A spin-4 Bose gas with collision energies 0, 4, 6, 7, 9: bounds for all particle numbers

N bosons of spin f = 4 share one spatial mode, so each has 9 states. With n_F the number of pairs of total spin F = 0, 2, 4, 6, 8,
H = 4 n₂ + 6 n₄ + 7 n₆ + 9 n₈.
Bound the ground-state energy E_N for every N, and the energy per pair e = lim 2E_N/N².

Bounds are rounded outwards (lower ones down, upper ones up), and the certificate's constant and x_F terms down. Gaps and percentages come from the printed numbers.

The energy per pair is linear in the fractions x_F of pairs with each F, and any condensate bounds it from above. In one Zeeman state the x_F are squared Clebsch–Gordan coefficients, and the energies are about 9 for |4⟩, 8.067 for |3⟩, 7.547 for |2⟩, 6.954 for |1⟩ and 6.389 for |0⟩. The lowest has x = (1/9, 100/693, 162/1001, 20/99, 490/1287). Among all superpositions of two Zeeman states, the following have the two lowest interior minima. The state √p |4⟩ + √(1 − p) |−4⟩ has 9 p² + 9 (1 − p)² + (15238/2145) p(1 − p), which is 13462/2145 ≤ 6.2760 at p = 1/2. The state √p |1⟩ + √(1 − p) |−1⟩ has at most (6961/1001) p² + (6961/1001) (1 − p)² + 11.42531 p(1 − p), which is at most 6.3334 at p = 1/2. A search over all 9 amplitudes finds nothing below the best of these, so e ≤ 6.2760, with x ≈ (0.111, 0.283, 0.098, 0.008, 0.500).

For k = 1, …, 8, the rank-k multipole's square, N + 2 Σ R_k(F) n_F with the 6j symbol R_k(F) = 9{4 4 F; 4 4 k}, isn't negative. So G_k = Σ R_k(F) x_F ≥ −1/(N − 1), which tends to 0. Minimizing over the x_F under such conditions bounds e from below. Start from e ≥ 0 at x₀ = 1, and each time impose the violated one that gains most. Bounds come from the unrounded minima.
1. G₁ = (−20 x₀ − 17 x₂ − 10 x₄ + x₆ + 16 x₈)/20 is −1 there. Imposing G₁ ≥ 0 gives e ≥ 5.0000, at x₀ = 4/9 and x₈ = 5/9. In its place, G₃ (which was −1.0) would give 4.0704, G₇ (which was −1.0) would give 3.1884 and G₅ (which was −1.0) would give 2.7936.
2. G₇ = (−1430 x₀ + 364 x₂ + 560 x₄ + 76 x₆ + x₈)/1430 is −0.444 there. Imposing G₇ ≥ 0 gives e ≥ 6.2322, at x₀ ≈ 0.097, x₂ ≈ 0.379 and x₈ ≈ 0.524. In its place, G₃ (which was −0.30) would give 5.9423 and G₅ (which was −0.43) would give 5.9134.
3. G₃ = (−770 x₀ − 167 x₂ + 365 x₄ − 119 x₆ + 196 x₈)/770 is −0.046 there. Imposing G₃ ≥ 0 gives e ≥ 6.2712, at x₀ = 1/9, x₂ = 200/693, x₄ = 2/21 and x₈ = 50/99. In its place, G₆ (which was −0.095) would give 6.2712.
All 8 now hold. As Σ x_F = 1,
4 x₂ + 6 x₄ + 7 x₆ + 9 x₈ ≥ 6.27124 + 3.1375 G₁ + 2.2809 G₇ + 0.85284 G₃ + 0.58246 x₆,
so for every N, 6.27124 N(N − 1) − 6.27124 N ≤ 2E_N ≤ (13462/2145) N(N − 1). This certificate is rounded.

Unrounded, the best condensate has G₁ = 0, G₂ ≈ 0.51, G₃ = 0, G₄ ≈ 0.098, G₅ = 0, G₆ ≈ 0.0056, G₇ = 0, G₈ ≈ 0.26. With its energy rounded up to 6.2760, the excess of 0.00476 over 6.27124 comes from the certificate's terms (multiplier times value in the unrounded state), led by 0.58246·0.00808 for x₆ (99%). The other 1% is rounding.

Any q of the bosons have at least the q-particle ground energy, so that energy per pair also bounds e. It can be taken for the plain H, or after subtracting the best multiples of the G_k.
q | levels | e ≥, plain | e ≥, with G_k | gap | time
2 | 5 | 0.0000 | 6.2712 | 0.61% | <1 ms
3 | 13 | 4.2680 | 6.2715 | 0.57% | 0.1 s
4 | 33 | 4.2680 | 6.2722 | 0.48% | 0.3 s
6 | 151 | 5.1154 | 6.2736 | 0.30% | 0.5 s
8 | 526 | 5.4731 | 6.2742 | 0.23% | 1 s
Gaps are shares of 106/15 − 6.2760, the gain over the mean pair energy. So 6.2742 ≤ e ≤ 6.2760, with the lower bound from the row q = 8, whose own certificate isn't printed. With the energy capped at that upper bound, the linear program proves that the optimal condensate has 0.110 ≤ x₀ and a spin per boson, √(20 G₁), of at most 0.17.

At finite N, the bounds on E_N are:
N | ≥ (same certificate) | ≥ (linear program at this N) | ≤ (diagonalization) | ≤ (condensate)
6 | 75.2 | 75.2 | 76.8 | 94.2
8 | 150.5 | 150.5 | 153.3 | 175.8
9 | 197.5 | 197.5 | 204.0 | 226.0
12 | 376.2 | 376.2 | 382.0 | 414.3
16 | 702.3 | 702.3 | 711.2 | 753.2